Exactly solvable pieces for the spin-1 Heisenberg model on the pendant-spin trellis lattice, J = (3/4, 3/4, 1, 1/2)

Spins 1 sit on the infinite trellis lattice with one extra site hanging from every site. Its 2D cell has four sites (A1, A2, B1, B2), and A1(1,0) is A1 shifted by (1,0) cells. Each cell's seven bonds form four symmetry classes:
class 1, J₁ = 3/4: A1–A1(1,0), A2–A2(1,0) (making chains)
class 2, J₂ = 3/4: A1–A2, A1–A2(1,0) (making chains)
class 3, J₃ = 1: A1–A2(0,1) (making dimers)
class 4, J₄ = 1/2: A1–B2, A2–B1 (to the pendant sites, making dimers)
H = Σ J Sᵢ·Sⱼ counts each bond once, with ħ = 1. Bound the ground-state energy per site, e.

Decimal bounds are rounded outwards (lower ones down, upper ones up). Gaps and percentages come from the printed numbers.

Let cₖ be the mean of ⟨S·S⟩ over class k. The classes have 1/2, 1/2, 1/4 and 1/2 bonds per site, so e = (3/8)c₁ + (3/8)c₂ + (1/4)c₃ + (1/4)c₄. An operator inequality on a small piece, averaged over its symmetry copies, constrains c₁, c₂, c₃ and c₄ in any state. Minimizing e under such constraints gives a lower bound. A piece's sites are numbered as listed, and a sum of spins shares its letter with its quantum number.

Single bonds allow −2 ≤ c₁, c₂, c₃, c₄ ≤ 1, so e ≥ −5/2, with the optimum c = (−2, −2, −2, −2).

Stars.
(a) On the four-arm star {A1, A2, B2, A2(1,0), A2(0,1)}, K = S₂+S₃+S₄+S₅ and T = S₁+K give S₁·K = (1/2)T(T+1) − (1/2)K(K+1) − 1, with minimum −5 at (K, T) = (4, 3) (next −4 at (3, 2), then −3 at (2, 1)). Its bonds 1–2, 1–4 (class 2), 1–5 (class 3) and 1–3 (class 4) give 2c₂ + c₃ + c₄ ≥ −5, which the last optimum's −8 violates.
(b) The four-arm star {A1, B2, A1(1,0), A1(−1,0), A2(0,1)} has the levels of (a). Its bonds 1–3, 1–4 (class 1), 1–5 (class 3) and 1–2 (class 4) give 2c₁ + c₃ + c₄ ≥ −5, which the last optimum's −8 violates.
(c) On the six-arm star {A1, A2, B2, A1(1,0), A1(−1,0), A2(1,0), A2(0,1)}, K = S₂+…+S₇ and T = S₁+K give S₁·K = (1/2)T(T+1) − (1/2)K(K+1) − 1, with minimum −7 at (K, T) = (6, 5) (next −6 at (5, 4), then −5 at (4, 3)). Its bonds 1–4, 1–5 (class 1), 1–2, 1–6 (class 2), 1–7 (class 3) and 1–3 (class 4) give 2c₁ + 2c₂ + c₃ + c₄ ≥ −7, which the last optimum's −12 violates.
By (a), (b) and (c), e = (1/16)(2c₂ + c₃ + c₄) + (1/16)(2c₁ + c₃ + c₄) + (1/8)(2c₁ + 2c₂ + c₃ + c₄) ≥ −5/16 − 5/16 − 7/8 = −3/2, now at c = (−1, −1, −2, −1).

Simplices gain nothing, as c = (−1, −1, −2, −1) still satisfies the one inequality kept for these pieces: c₁ + 2c₂ ≥ −3, from equal weights on the triangle {A1, A2, A2(1,0)}.

Complete multipartite pieces gain nothing, as c = (−1, −1, −2, −1) still satisfies both inequalities kept for these pieces: 2c₁ + 2c₂ ≥ −6, from equal weights on the square {A1, A2, A1(−1,0), A2(1,0)} (opposite corners first); and 2c₁ + 2c₃ ≥ −6, from equal weights on the square {A1, A2(1,1), A1(1,0), A2(0,1)} (opposite corners first).

Pieces with weighted inner bonds.
(d) On the 5-site piece {A1, B2, A2(0,1), A2, A1(−1,0)}, K = S₄+S₅, L = S₂+S₃+K and T = S₁+L give 2S₁·L + S₄·S₅ = T(T+1) − L(L+1) + (1/2)K(K+1) − 4, with minimum −9 at (K, L, T) = (1, 3, 2) and (2, 4, 3) (next −8 at (0, 2, 1)). Its bonds 1–5 (class 1), 1–4, 4–5 (class 2), 1–3 (class 3) and 1–2 (class 4), counted with their weights, give 2c₁ + 3c₂ + 2c₃ + 2c₄ ≥ −9, which the last optimum's −11 violates.
(e) On the 7-site piece {A1, B2, A2(0,1), A2, A1(−1,0), A1(1,0), A2(1,0)}, K = S₄+S₅, L = S₆+S₇, M = S₂+S₃+K+L and T = S₁+M give 2S₁·M + S₆·S₇ + S₄·S₅ = T(T+1) − M(M+1) + (1/2)L(L+1) + (1/2)K(K+1) − 6, with minimum −12 at (K, L, M, T) = (1, 1, 4, 3), (1, 2, 5, 4) and (2, 2, 6, 5) (next −11 at (0, 1, 3, 2) and (0, 2, 4, 3)), up to swapping like groups of sites. Its bonds 1–5, 1–6 (class 1), 1–4, 1–7, 4–5, 6–7 (class 2), 1–3 (class 3) and 1–2 (class 4), counted with their weights, give 4c₁ + 6c₂ + 2c₃ + 2c₄ ≥ −12, which the last optimum's −16 violates.
By (b), (d) and (e), e = (1/16)(2c₁ + c₃ + c₄) + (1/16)(2c₁ + 3c₂ + 2c₃ + 2c₄) + (1/32)(4c₁ + 6c₂ + 2c₃ + 2c₄) ≥ −5/16 − 9/16 − 3/8 = −5/4, now at c = (−1, −1/3, −2, −1).

Trial states give upper bounds.
Point the spins in a plane, with A1 at 0°, A2 at 105°, B1 at 285°, B2 at 180°, and turn them by 150° and 75° per cell along the two axes. Then c₁ = cos 150°, c₂ = cos 105°, c₃ = cos 180° and c₄ = cos 180°, so e ≤ −0.9218.
Put A2 and B2 down and A1 and B1 up, reversing with each step along the first axis. Then 2 of 2, 1 of 2, 1 of 1 and 2 of 2 bonds are antiparallel, so c = (−1, 0, −1, −1) and e ≤ −7/8 = −0.875.
On each antiparallel bond, with i up and j down, now apply exp(−2iθ SˣᵢSʸⱼ), and write s = sin θ, u = cos θ. These gates commute, and a partner of spin S shortens a site's mean spin by u^(2S). Summing 2S over a site's partners gives m = 10 (A1, A2) and 2 (B1, B2). With g = uᵐ⁻¹, a gated bond's ⟨S·S⟩ is multiplied by gᵢgⱼ + s(gᵢ + gⱼ), and any other's by u^(2S) for each partner that its ends don't share:
  c₁ = −u¹⁸ − 2su⁹
  c₂ = (1/2)u¹² − (1/2)u¹⁸ − su⁹
  c₃ = −u¹⁸ − 2su⁹
  c₄ = −u¹⁰ − su − su⁹
At s = 0.13, c ≈ (−1.0986, −0.0979, −1.0986, −1.1676) and e ≤ −1.0152.

Each row keeps the pieces above it, except in the last column. Gaps run from the exact fractions above to the −1.0152 of the gated state, relative to its magnitude.
pieces added | inequalities kept for these pieces (the strongest for each left side) | e ≥ | gap | e ≥ from these and single bonds
single bonds | 8 | −2.5000 | 146% | −2.5000
stars | 28 | −1.5000 | 48% | −1.5000
simplices | 1 | −1.5000 | 48% | −1.9375
complete multipartite pieces | 2 | −1.5000 | 48% | −2.1250
pieces with weighted inner bonds | 98 | −1.2500 | 23% | −1.2917
The last column also rests on:
  c₁ − 2c₂ ≥ −2, from weights 1 (2–3) and −1 (1–2, 1–3) on the triangle {A1, A2, A2(1,0)}
  3c₁ + 2c₂ + c₃ + c₄ ≥ −7, from weights 1 (1–2, 1–3, 1–4, 1–5, 1–6, 1–7, 6–7) on the 7-site piece {A1, B2, A1(1,0), A1(−1,0), A2(0,1), A2, A2(1,0)}
  for simplices, e = (3/16)c₁ + (1/4)c₃ + (1/4)c₄ + (3/16)(c₁ + 2c₂) ≥ −3/8 − 1/2 − 1/2 − 9/16 = −31/16
  for complete multipartite pieces, e = (1/4)c₃ + (1/4)c₄ + (3/16)(2c₁ + 2c₂) ≥ −1/2 − 1/2 − 9/8 = −17/8
  for pieces with weighted inner bonds, e = (1/72)(c₁ − 2c₂) + (7/72)(2c₁ + 3c₂ + 2c₃ + 2c₄) + (1/18)(3c₁ + 2c₂ + c₃ + c₄) ≥ −1/36 − 7/8 − 7/18 = −31/24
Of the inequalities kept in all rows together, 119 aren't printed above, as no bound in the table needs them.

So −1.2500 ≤ e ≤ −1.0152. The gated state leaves slack 0.5366 in (b), 1.9767 in (d) and 2.4858 in (e). Multiplied by 1/16, 1/16 and 1/32, that is 14%, 53% and 33% of the gap of 0.2348. With e ≤ −1.0152, single bonds and the lettered inequalities force c₁ ≤ 0.460; −1.352 ≤ c₂ ≤ 0.460.

Varying J₄ alone also uses:
  2c₁ + 3c₂ + 2c₃ ≥ −7, from weights 2 (1–2, 1–3, 1–4) and 1 (3–4) on the tailed triangle {A1, A2(0,1), A2, A1(−1,0)}
  4c₁ + 3c₂ + 2c₃ ≥ −9, from weights 2 (1–2, 1–3, 1–4, 1–5) and 1 (4–5) on the 5-site piece {A1, A1(1,0), A2(0,1), A2, A1(−1,0)}
The bound is then a broken line:
J₄ | optimal c | e ≥
0 to 1/2 | (−1, −1/3, −2, −1) | −1 − (1/2)J₄
1/2 to 2 | (−1, −1/3, −1, −2) | −3/4 − J₄